A strict-correlation bound on the ground state of three electrons hopping on 12 sites of a square lattice

A finite lattice model has three spin-polarized electrons, at most one per site. The sites are A (2,0), B (3,0), C (0,1), D (1,1), E (2,1), F (3,1), G (2,2), H (3,2), J (3,3), K (4,3), L (3,4), M (4,4):

      A B
  C D E F
      G H
        J K
        L M

The Coulomb pair energy 100/r is rounded to w = 100, 71, 50, 45, 35, 33, 32, 28, 25, 24, 24, 22, 20 at squared distances r² = 1, 2, 4, 5, 8, 9, 10, 13, 16, 17, 18, 20, 25. A trap 10r² around G gives the rounded site energies v = A 40, B 50, C 50, D 20, E 10, F 20, G 0, H 10, J 20, K 50, L 50, M 80. With n_i counting the particles on site i, the Hamiltonian is Ĥ = T + Σ v_i n_i + W, where W is the total repulsion and T hops with amplitude −t = −10 along the bonds AB, AE, BF, CD, DE, EF, EG, FH, GH, HJ, JK, JL, KM, LM. E₀ is its lowest eigenvalue.

Bounds are rounded outwards (lower ones down, upper ones up). Gaps come from the printed numbers.

The pair energies are
    B  C   D   E   F   G   H   J   K   L   M
A 100 45  71 100  71  50  45  32  28  24  22
B     32  45  71 100  45  50  33  32  25  24
C        100  50  33  45  32  28  22  24  20
D            100  50  71  45  35  28  28  24
E                100 100  71  45  35  32  28
F                     71 100  50  45  33  32
G                        100  71  45  45  35
H                            100  71  50  45
J                                100 100  71
K                                     71 100
L                                        100

Upper bounds. Without hopping, the best configuration (list of occupied sites) is DFJ, with repulsion 50 + 35 + 50 = 135 and site energy 60, so E₀ ≤ 195. A trial vector from diagonalizing 220 states gives E₀ ≤ 159.61, with ⟨n⟩ = A 0.05, B 0.15, C 0.41, D 0.57, E 0.17, F 0.49, G 0.07, H 0.13, J 0.55, K 0.11, L 0.26, M 0.04. Gaps are relative to the 35.39 that hopping gains.

Lower bounds. For any potential u, Ĥ = (T + Σ (v_i + u_i) n_i) + (W − Σ u_i n_i). The first part describes free fermions, and is at least the sum of its lowest filled levels, which are rounded down here. The second is classical, and is at least its minimum over the 220 configurations.
1. Take u = 0. The filled levels sum to −14.35 + 1.84 + 6.83 = −5.68. The classical minimum is 76, at BCM. So E₀ ≥ 70.32 (gap 252%).
2. Take u = −v, which leaves bare hopping. The filled levels sum to −26.29 − 20.85 − 12.07 = −59.21. The classical minimum is 135 + 60 = 195, at DFJ. So E₀ ≥ 135.79 (gap 67%).
3. Take the mean field of the trial occupations, Σ_{j≠i} w_ij ⟨n_j⟩, rounded and shifted: u = (42, 23, 0, 13, 75, 17, 69, 73, 7, 28, 8, 10). The filled levels sum to 20.38 + 26.21 + 31.22 = 77.81. The classical minimum is 123 − 139 = −16, at AGK. So E₀ ≥ 61.81 (gap 276%).
4. Maximize over u, which is Kohn–Sham theory with the strictly correlated functional, and round: u = (27, 25, 16, 42, 61, 47, 66, 59, 33, 17, 9, 0). The filled levels sum to 37.87 + 43.79 + 53.23 = 134.89. The classical minimum is 123 − 110 = 13, at AGK (tied with 9 others). So E₀ ≥ 147.89 (gap 33%).

Before u is rounded, mixtures of the free ground states and of the classical minima share one density, A 0.11, B 0.08, C 0.29, D 0.57, E 0.28, F 0.28, G 0.15, H 0.24, J 0.55, K 0.12, L 0.27, M 0.05 (uncertified; rounding makes them total 2.99). The determinant of the filled levels is itself a trial state, with energy at most 167.3. The gap of 11.72 has two sources: the trial vector lies 4.36 above step 4's sum of levels and 7.36 above its classical minimum. Eight of the vector's likeliest configurations are
configuration | repulsion W | Σu | W − Σu above its minimum | probability
DFJ | 50 + 35 + 50 = 135 | 122 | 0 | 0.173
CFJ | 33 + 28 + 50 = 111 | 96 | 2 | 0.103
DFL | 50 + 28 + 33 = 111 | 98 | 0 | 0.085
CEJ | 50 + 28 + 45 = 123 | 110 | 0 | 0.062
BDJ | 45 + 33 + 35 = 113 | 100 | 0 | 0.061
CFL | 33 + 24 + 33 = 90 | 72 | 5 | 0.041
DHL | 45 + 28 + 50 = 123 | 110 | 0 | 0.034
DFK | 50 + 28 + 45 = 123 | 106 | 4 | 0.032

Changing the hopping, with u optimized anew and each gap relative to that hopping's gain:
t | E₀ ≥, with u = 0 | E₀ ≥, best u | E₀ ≤ | gap
2 | 94.3 | 189.95 | 192.70 | 120%
5 | 87.4 | 175.20 | 183.06 | 66%
10 | 70.3 | 147.89 | 159.61 | 33%
20 | 27.2 | 90.69 | 105.08 | 16%
50 | −136.5 | −84.81 | −68.33 | 6.3%
200 | −1017.0 | −970.88 | −952.74 | 1.6%